Ground-state conditions that use the Hamiltonian: 8 electrons in 6 orbitals of the cyanate ion with its N–C bond stretched to 1.55 Å

The cyanate ion (CNO⁻, SMILES N#C[O-]), with its N–C bond stretched from 1.17 to 1.55 Å. It lies along z. Bond lengths in Å: C–O 1.21. We keep 8 electrons in 6 localized RHF/cc-pVDZ orbitals, and freeze the other 14. Filled in the mean field: 1 = πx(C–O), 2 = σ(N–C), 3 = πx(N–C), 4 = πy(N–C). Empty: 5 = πx*(N–C–O), 6 = σ*(N–C).

H = Σ h_pq E_pq + ½ Σ (pq|rs)(E_pq E_rs − δ_qr E_ps), where E_pq = a_p†a_q + b_p†b_q, and a and b annihilate up and down electrons. Our bounds are for this finite model, defined by these rounded integrals, with h_pq = h_qp, (pq|rs) = (qp|rs) = (rs|pq) and all others zero. All energies are in millihartree.
h11 = −2573, h22 = −3618, h33 = −2912, h44 = −2913, h55 = −2680, h66 = −2953, h13 = −78, h15 = 205, h26 = −112, h35 = −69
(11|11) = 669, (11|22) = 310, (11|33) = 244, (11|44) = 239, (11|55) = 427, (11|66) = 272, (22|22) = 665, (22|33) = 475, (22|44) = 475, (22|55) = 487, (22|66) = 608, (33|33) = 512, (33|44) = 469, (33|55) = 406, (33|66) = 534, (44|44) = 512, (44|55) = 382, (44|66) = 534, (55|55) = 501, (55|66) = 463, (66|66) = 691
(12|12) = 6, (13|13) = 11, (14|14) = 1, (15|15) = 93, (16|16) = 3, (23|23) = 45, (24|24) = 45, (25|25) = 41, (26|26) = 148, (34|34) = 22, (35|35) = 110, (36|36) = 29, (45|45) = 10, (46|46) = 29, (56|56) = 33
(11|13) = −2, (11|15) = 124, (11|26) = −60, (11|35) = −83, (22|13) = 19, (22|15) = −77, (22|26) = −34, (22|35) = −20, (33|13) = −10, (33|15) = −58, (33|26) = 69, (33|35) = 88, (44|13) = −8, (44|15) = −52, (44|26) = 69, (44|35) = 74, (55|13) = 19, (55|15) = −32, (55|26) = −53, (55|35) = −45, (66|13) = −3, (66|15) = −71, (66|26) = 81, (66|35) = 70
(12|16) = −3, (12|23) = 9, (12|25) = −14, (12|36) = −6, (12|56) = 10, (13|15) = −19, (13|26) = −26, (13|35) = −27, (14|34) = −1, (14|45) = −3, (15|26) = 11, (16|23) = −9, (16|25) = 9, (16|36) = 1, (16|56) = −9, (23|25) = −26, (23|36) = 8, (23|56) = 34, (24|46) = 8, (25|36) = 20, (25|56) = −26, (26|35) = 101, (34|45) = 7, (36|56) = 3

We want to raise a lower bound on the energy E of the lowest singlet by using that it is an eigenstate, and not just any state. The variational 2-RDM (two-electron reduced density matrix) lower bound, or bootstrap, is a semidefinite program. Its unknowns are the one- and two-body moments (expectation values), and it minimizes ⟨H⟩ under conditions that the true state meets. The moments that it finds, the minimizer, need not be those of any state. They can be taken real, and averaged over spin rotations and the changes of orbitals' signs that leave H unchanged. They obey the sum rules ⟨N⟩ = 8, ⟨E_pq N⟩ = 8⟨E_pq⟩ and ⟨S²⟩ = 0, with ⟨b_p†a_q S₊⟩ = 0 since S₊ = Σ a_p†b_p annihilates a singlet. The usual conditions are ⟨O†O⟩ ≥ 0 for every O that removes two electrons (the P condition), adds two (Q) or moves one (G), and each splits into a singlet and a triplet block by the spin of O. We first tried the removal, attachment and spin-flip conditions below on top of P, Q and G, with thresholds just under the exact ones, but together they closed under 1% of the gap. So, to give them more to do, we start with G alone. At each step we try further conditions, going on to larger ones, up to a limit, if none gains much. We shortlist them by their results, and from that list keep the cheapest that gains at least three quarters as much as the best.

For orbital 1, say, α1 = a1†a1, β1 = b1†b1, α1′ = 1 − α1, n1 = E11, m1 = 2 − n1, S1 is its spin, and z1 and s1 project on zero and single occupation. A configuration lists the number of electrons in each orbital. The upper bound comes from a trial state, here the lowest singlet eigenvector, at −13150.332. Its main configurations, with their weights rounded down, are 222200 92.7%, 220220 2.1%, 211211 2.0%, 221210 1.4%, 202202 0.55%, 022220 0.43%. Numbers are computed in floating point unless they are called proved. Proved bounds are rounded outwards. Unproved energies and gains can be off by 1 in their last digit, as we round them so that they add up. Working uses the printed numbers, an expectation value given without working uses the unrounded moments, and a 0 may be a small number rounded.

Erdahl's T1 condition is ⟨O†O + OO†⟩ ≥ 0 for any sum O of products of three annihilators. The three-body terms cancel.
If O takes the state into sectors whose energies are all at least E + Δ, then ⟨O†[H, O]⟩ ≥ Δ⟨O†O⟩. With O a combination of single annihilators (removal) or creators (attachment), this is a matrix condition on the two-body moments, as in the extended Koopmans theorem. For spin flips, O is a combination of the a_p†b_q, and we add the same inequality for O†, which cancels the three-body terms.

We need proved thresholds Δ. The trial state proves E ≤ −13150.331, and P, Q, G and all of T1 prove these bounds on the neighbouring sectors, all rounded outwards.
Removing an electron gives a doublet, at least −13092.499. So removal energies are at least −13092.499 − (−13150.331) ≥ 57.
Adding an electron gives a doublet, at least −12653.928. So attachment energies are at least −12653.928 − (−13150.331) ≥ 496.
Flipping a spin gives a triplet, at least −13001.532. So spin-flip energies are at least −13001.532 − (−13150.331) ≥ 148.

Step 1. G alone gives −13176.926, which leaves a gap of 26.594. We show a few of the moments, rounded, in units of 10⁻³. We mostly pick ones that differ a lot from the trial state's, or that a test below depends on.
moment | meaning | trial state | minimizer
m1 | holes in πx(C–O) | 10 | 33
m4 | holes in πy(N–C) | 2 | 41
n5 | electrons in πx*(N–C–O) | 92 | 150
z1 | πx(C–O) empty | 4 | 1
n5n6 | electrons in πx*(N–C–O) times electrons in σ*(N–C) | 25 | 100
E51² | a pair from πx(C–O) to πx*(N–C–O) | −128 | −279
E62² | a pair from σ(N–C) to σ*(N–C) | −155 | −254
Against the trial state, the minimizer changes the terms of H that move no electrons by +23.47. Among the others, it saves most on moving a pair from σ(N–C) to σ*(N–C) (−14.63), then a pair from πx(C–O) to πx*(N–C–O) (−14.07), then a pair from πx(N–C) to πx*(N–C–O) (−12.55).
With K = n5 + n6 electrons excited, ⟨K(K − 1)⟩/⟨K⟩ would be 1 for double excitations alone. It is 0.94 in the trial state and 1.68 in the minimizer, whose excitations come in larger bunches.

The largest Δ at which each condition holds in the trial state is 97 for removal, 501 for attachment and 167 for spin flips, and in the minimizer 110, 522 and 5. That leaves out the eigenvectors of the right-hand side's matrix with eigenvalues under 0.0001.

At each step we search separately for broken removal, attachment and spin-flip inequalities, and reserve up to two numbered tests for them in this step, and up to one in each later step, even if other kinds of test promise more. To find the other numbered tests, we scan thousands of simple inequalities at the minimizer, and pick a few that it breaks, favouring short ones with a large estimated gain. For contrast, we sometimes add one that it meets.

(1) This tests the energy of flipping a spin in πx(C–O), with O = a1†b1. We write out the commutator's largest terms, with the moments as plain numbers, and add the others last.
⟨[O†, [H, O]]⟩ = ⟨124 E51m1 + 76 E31 + 248 S1·S5 − 19 E31n5 + 32 E51n5 − 58 E51m3 + 27 E13E53 + …⟩ = 124(0.0093) + 76(0.0113) + 248(−0.0015) − 19(0.0111) + 32(0.0063) − 58(−0.0029) + 27(−0.0061) + 0.04 ≈ 1.67
⟨O†O + OO†⟩ = ⟨m1 − 2 z1⟩ = 0.031
With Δ = 148, ⟨[O†, [H, O]]⟩ − Δ⟨O†O + OO†⟩ = 1.67 − 148(0.031) ≈ −2.92, which is impossible. The trial state gives 0.61. Mixing in 2.92/3.53 ≈ 83% of the trial state would repair it, so alone it can close at most that much of the gap.

(2) Let F be the part of H on πx(C–O) and πx(N–C), with the mean field of electrons outside (2 in orbital 2, 2 in orbital 4), which makes h11 = −1482, h33 = −1091 and h13 = −64.
Diagonalizing it for each number of electrons and spin that can occur there, and rounding down to eighths, shows that F is at least: (0, 0) 0, (1, ½) −1492.25, (2, 0) −2407.75, (2, 1) −2340, (3, ½) −2931.625, (4, 0) −3011.
With X = n1 + n3 − 4 and T = S1 + S3, it follows that F ≥ L = −3011.75 + 116 X + 209 X² − 18 T². This is a subsystem constraint.
As plain numbers, the minimizer has ⟨F⟩ = −2955.11, ⟨X⟩ = −0.1454, ⟨X²⟩ = 0.3422 and ⟨T²⟩ = 0.0393, so ⟨F − L⟩ = −2955.11 + 3011.75 − 116(−0.1454) − 209(0.3422) + 18(0.0393) ≈ 2.69, so it holds. The trial state gives 6.67.

T2 is like T1, but for products of a creator followed by two annihilators. Three sets in braces give the orbitals for each of O's three factors. Doublet or quartet limits O to that spin.
A condition's cost is its number of Lagrange multipliers: one for an equation or inequality, and r(r + 1)/2 for each spin block with r rows, which makes 2034 for P, Q and G. Its least eigenvalue is that of its matrix at the current minimizer, in the moments' units, with a row for each distinct product of operators. Its gain is the rise in the bound when we add it and solve again.
To search for good orbitals for a type of condition, we estimate the gains of many choices, solve with up to three of the most promising, and list the best. Other candidates may just take the orbitals of a numbered test. In all we solve with 11 conditions, and list 9.
condition | cost | least eigenvalue | gain
(1) alone | 1 | – | 0.235
removal energies ≥ 57 | 21 | – | 0.000
attachment energies ≥ 496 | 21 | – | 0.000
quartet T2 on {1}†{2,4,5,6}{3,4,5,6} | 55 | −12 | 3.179
triplet P | 120 | 11 | 0.000
triplet Q | 120 | −8.8 | 7.578
singlet Q | 231 | −108 | 20.339
singlet P | 231 | −50 | 3.702
spin-flip energies ≥ 148 | 666 | – | 2.464
We keep singlet Q, and the gap falls to 6.255.

Step 2. The unit is now 10⁻⁴.
moment | meaning | trial state | minimizer
m4 | holes in πy(N–C) | 17 | 83
z2 | σ(N–C) empty | 69 | 105
n5n6 | electrons in πx*(N–C–O) times electrons in σ*(N–C) | 250 | 453
S3·S4 | spin correlation of πx(N–C) and πy(N–C) | 0 | −17
E62² | a pair from σ(N–C) to σ*(N–C) | −1548 | −1892
⟨K(K − 1)⟩/⟨K⟩ is 1.16, against 0.94 in the trial state.

(3) This tests the energy of flipping a spin in πy(N–C), with O = a4†b4.
⟨[O†, [H, O]]⟩ = ⟨120 S2·S4 + (176/3) S3·S4 − (56/3) E54E43 + (28/3) E53m4 + (32/3) E62m4 + (80/3) S4·S5 + 8 E54E41 + …⟩ = 120(0.0009) + (176/3)(−0.0017) − (56/3)(0.0031) + (28/3)(0.0037) + (32/3)(−0.0026) + (80/3)(−0.0009) + 8(0.0026) + 0.01 ≈ −0.04
⟨O†O + OO†⟩ = ⟨m4 − 2 z4⟩ = 0.0019
With Δ = 148, ⟨[O†, [H, O]]⟩ − Δ⟨O†O + OO†⟩ = −0.04 − 148(0.0019) ≈ −0.32, which is impossible. The trial state gives 0.

(4) W = 2 S2·S6 + S2·S3 vanishes unless σ(N–C) has an unpaired electron. If only orbital 6 has one too, W ≥ −3/2, and if only 3 has, W ≥ −¾. If both have, W is ¾ in the quartet and −¾ ± ½√3 in the doublets. So, rounding down, W ≥ −(13/8) s2.
⟨(13/8) s2 + 2 S2·S6 + S2·S3⟩ = (13/8)(175) + 2(−151) + (−64) ≈ −82, which is impossible. The trial state gives 16.1. So alone it can close at most 82/98.1 ≈ 84% of the gap.

We can ask that a few orbitals have a positive reduced density matrix, with only the electron numbers and spins that the other orbitals can complete. Its higher moments are new unknowns, shared with any other condition on those orbitals. The stability condition is ⟨[O†, [H, O]]⟩ ≥ 0 for every combination O of the E_pq, which keeps N and S and so can't lower the energy. A density matrix has a row for each allowed state. Higher moments are chosen to make the least eigenvalue as large as possible, even where kept conditions share them.
We solve with 12 conditions, and list 11.
condition | cost | least eigenvalue | gain
(4) alone | 1 | – | 0.750
(3) alone | 1 | – | 0.297
removal energies ≥ 57 | 21 | – | 0.000
attachment energies ≥ 496 | 21 | – | 0.000
quartet T2 on {2,3,5,6}†{2,6}{3,6} | 78 | −40 | 2.661
density matrix of {2,3,6} | 91 | −5.7 | 2.448
triplet Q | 120 | −28 | 1.637
triplet P | 120 | 28 | 0.000
singlet P | 231 | −116 | 0.608
spin-flip energies ≥ 148 | 666 | – | 0.342
stability condition | 666 | – | 0.000
We keep quartet T2 on {2,3,5,6}†{2,6}{3,6}, and the gap falls to 3.594.

Step 3.
moment | meaning | trial state | minimizer
m4 | holes in πy(N–C) | 17 | 72
z4 | πy(N–C) empty | 9 | 28
m1n5 | holes in πx(C–O) times electrons in πx*(N–C–O) | 192 | 312
n5n6 | electrons in πx*(N–C–O) times electrons in σ*(N–C) | 250 | 432
E62² | a pair from σ(N–C) to σ*(N–C) | −1548 | −1693
⟨K(K − 1)⟩/⟨K⟩ is 1.15, against 0.94 in the trial state.

(5) X = α5 + α6 − α1′ − α2′ takes integer values, so X(X − 1) ≥ 0.
⟨½X(X − 1)⟩ = ⟨α1′ + α2′ + α1′α2′ − α1′α5 − α1′α6 − α2′α5 − α2′α6 + α5α6⟩ = 63 + 190 + 9 − 83 − 7 − 81 − 182 + 67 = −24, which is impossible. The trial state gives 0.2.

(6) The spin of πx(N–C) can couple to πy(N–C) only while that holds one electron, and S3·S4 is −¾ in a singlet and ¼ in a triplet. So S3·S4 ≥ −¾ s4.
⟨¾ s4 + S3·S4⟩ = ¾(16) + (−25) = −13, which is impossible. The trial state gives 0.

We solve with 13 conditions, and list 11.
condition | cost | least eigenvalue | gain
(6) alone | 1 | – | 0.062
(5) alone | 1 | – | 0.187
density matrix of {3,4} | 15 | −5.9 | 0.205
removal energies ≥ 57 | 21 | – | 0.000
quartet T2 on {1,5}†{1,5}{3,5} | 21 | −11 | 0.117
attachment energies ≥ 496 | 21 | – | 0.000
density matrix of {2,3,6} | 91 | −2.5 | 0.707
triplet Q | 120 | −30 | 0.827
triplet P | 120 | 29 | 0.000
singlet P | 231 | −98 | 0.361
spin-flip energies ≥ 148 | 666 | – | 0.230
We keep the density matrix of {2,3,6}, and the gap falls to 2.887.

Step 4.
moment | meaning | trial state | minimizer
m4 | holes in πy(N–C) | 17 | 61
n5 | electrons in πx*(N–C–O) | 919 | 1004
m1n5 | holes in πx(C–O) times electrons in πx*(N–C–O) | 192 | 289
S1·S5 | spin correlation of πx(C–O) and πx*(N–C–O) | 0 | −15
E64² | a pair from πy(N–C) to σ*(N–C) | −547 | −978
Against the trial state, the minimizer changes the terms of H that move no electrons by +3.57. Among the others, it saves most on moving a pair from πy(N–C) to σ*(N–C) (−1.25), then a pair from πx(N–C) to πx*(N–C–O) (−1.23), then a pair from σ(N–C) to σ*(N–C) (−1.17).

(7) This tests the spins and occupations of πx(C–O) and πx*(N–C–O) with the Q operators u = a1†b5† and v = b1†a5†.
⟨u†u⟩ = ⟨α1′β5′⟩ = ⟨α1′ − α1′β5⟩ = 58 − 67 = −9, which is already impossible
⟨v†v⟩ = ⟨β1′α5′⟩ = ⟨β1′ − β1′α5⟩ = 58 − 67 = −9, which is already impossible
⟨u†v⟩ = ⟨−a1†b5†b1a5⟩ = −10
For O = u + v, ⟨O†O⟩ = −9 + (−9) + 2(−10) = −38, which is impossible. The trial state gives 0.4.

(8) X = α4′ + β5 − β1′ − β4′ takes integer values, so X(X − 1) ≥ 0.
⟨½X(X − 1)⟩ = ⟨β1′ + β4′ − β1′α4′ + β1′β4′ − β1′β5 − α4′β4′ + α4′β5 − β4′β5⟩ = 58 + 30 − 3 + 5 − 77 − 27 + 4 − 4 = −14, which is impossible. The trial state gives 0.2.

Braces limit O to some orbitals.
We solve with 22 conditions, and list 12. From a long list like this one we also drop some at random, but never the best of all.
condition | cost | least eigenvalue | gain
(8) alone | 1 | – | 0.141
(7) alone | 1 | – | 0.375
attachment energies ≥ 496 | 21 | – | 0.000
removal energies ≥ 57 | 21 | – | 0.000
triplet P | 120 | 30 | 0.000
triplet Q | 120 | −20 | 0.654
T1 on {1,2,3,5} | 220 | −32 | 0.223
singlet P | 231 | −75 | 0.310
density matrices of {1,3,5}, {1,4,5} and {1,5,6} | 273 | −4.4 | 0.611
quartet T2 on {1,2,3,5}†{2,5,6}{3,5,6} | 300 | −25 | 0.679
spin-flip energies ≥ 148 | 666 | – | 0.095
quartet T2 on {1,2,3,5}†{1,3,5,6}{2,3,5,6} | 820 | −28 | 1.474
We keep quartet T2 on {1,2,3,5}†{1,3,5,6}{2,3,5,6}, and the gap falls to 1.413.

Step 5.
moment | meaning | trial state | minimizer
m4 | holes in πy(N–C) | 17 | 37
m1n5 | holes in πx(C–O) times electrons in πx*(N–C–O) | 192 | 216
m4n6 | holes in πy(N–C) times electrons in σ*(N–C) | 31 | 70
E53m1 | an electron from πx(N–C) to πx*(N–C–O), times holes in πx(C–O) | 0 | −11
E52E63 | electrons from σ(N–C) to πx*(N–C–O) and from πx(N–C) to σ*(N–C) | 261 | 371

(9) This tests the amplitude for moving an electron from πx(N–C) to πx*(N–C–O) with the Q operators u = b1†b5† and v = b1†b3†.
⟨u†u⟩ = ⟨β1′β5′⟩ = ⟨β1′ − β1′β5⟩ = 53 − 55 = −2, which is already impossible
⟨v†v⟩ = ⟨β1′β3′⟩ = 3
⟨u†v⟩ = ⟨−b5†b3β1′⟩ = 3
For O = 2u − v, ⟨O†O⟩ = 4(−2) + 3 − 4(3) = −17, which is impossible. The trial state gives 0.7.

T2′ extends T2 by letting each of its two squares add its own single annihilators, on any of the same orbitals, to O.
We solve with 17 conditions, and list 12.
condition | cost | least eigenvalue | gain
attachment energies ≥ 496 | 21 | – | 0.000
removal energies ≥ 57 | 21 | – | 0.000
density matrix of {1,3,5} | 91 | −0.77 | 0.105
triplet P | 120 | 13 | 0.000
triplet Q | 120 | −3.8 | 0.079
density matrices of {2,4,6} and {3,4,5} | 182 | −0.48 | 0.070
singlet P | 231 | −74 | 0.316
spin-flip energies ≥ 148 | 666 | – | 0.000
quartet T2 on {1,2,5,6}†{1,3,5,6}{2,3,5,6} | 820 | −22 | 0.278
T1 on {2,3,4,5,6} | 875 | −51 | 0.393
density matrices of {1,3,5,6} and {2,3,5,6} | 1014 | −3.1 | 0.878
T2′ on {2,3,5,6}†{2,6}{2,3,5,6} | 1806 | −21 | 0.246
The last addition has cut the gain of spin-flip energies ≥ 148 from 0.095 to 0.000. We keep the density matrices of {1,3,5,6} and {2,3,5,6}, and the gap falls to 0.535.

How much does the threshold matter? The least spin-flip energy, from the sectors' lowest eigenvalues, is 167.2. We impose the spin-flip condition with several thresholds, valid or not.
Δ | bound at the start | with our other additions
48 | −13176.508 | −13150.856
148 | −13174.462 | −13150.854
172 | −13172.111 | −13150.793
217 | −13155.238 | over 100 above the trial state
267 | over 100 above the trial state | over 100 above the trial state
From Δ = 217 on, a result lies above the trial state's −13150.332. So a threshold that is only guessed can give a false bound.

Our five additions cost 2234. Leaving out each addition in turn would lose 2.602, 0.000, 0.000, 0.144 and 0.878. So the density matrix of {2,3,6}, for one, could now be dropped. For comparison, P, Q and G leave 3.276 alone, or 0.143 with all of T2′.

For the conditions that we kept, the Lagrange multipliers write H as a constant plus terms with nonnegative expectation values (a sum-of-squares certificate, too long to print). Rounding them and the trial state, checking in exact arithmetic and rounding the result outwards proves −13150.867 ≤ E ≤ −13150.331.
Evaluating the certificate in the trial state shows where the remaining gap is, rounded so as to add up: 0.236 in G, 0.054 in singlet Q, 0.003 in the density matrix of {2,3,6}, 0.026 in quartet T2 on {1,2,3,5}†{1,3,5,6}{2,3,5,6} and 0.216 in the density matrices of {1,3,5,6} and {2,3,5,6}. The other condition has under 0.001.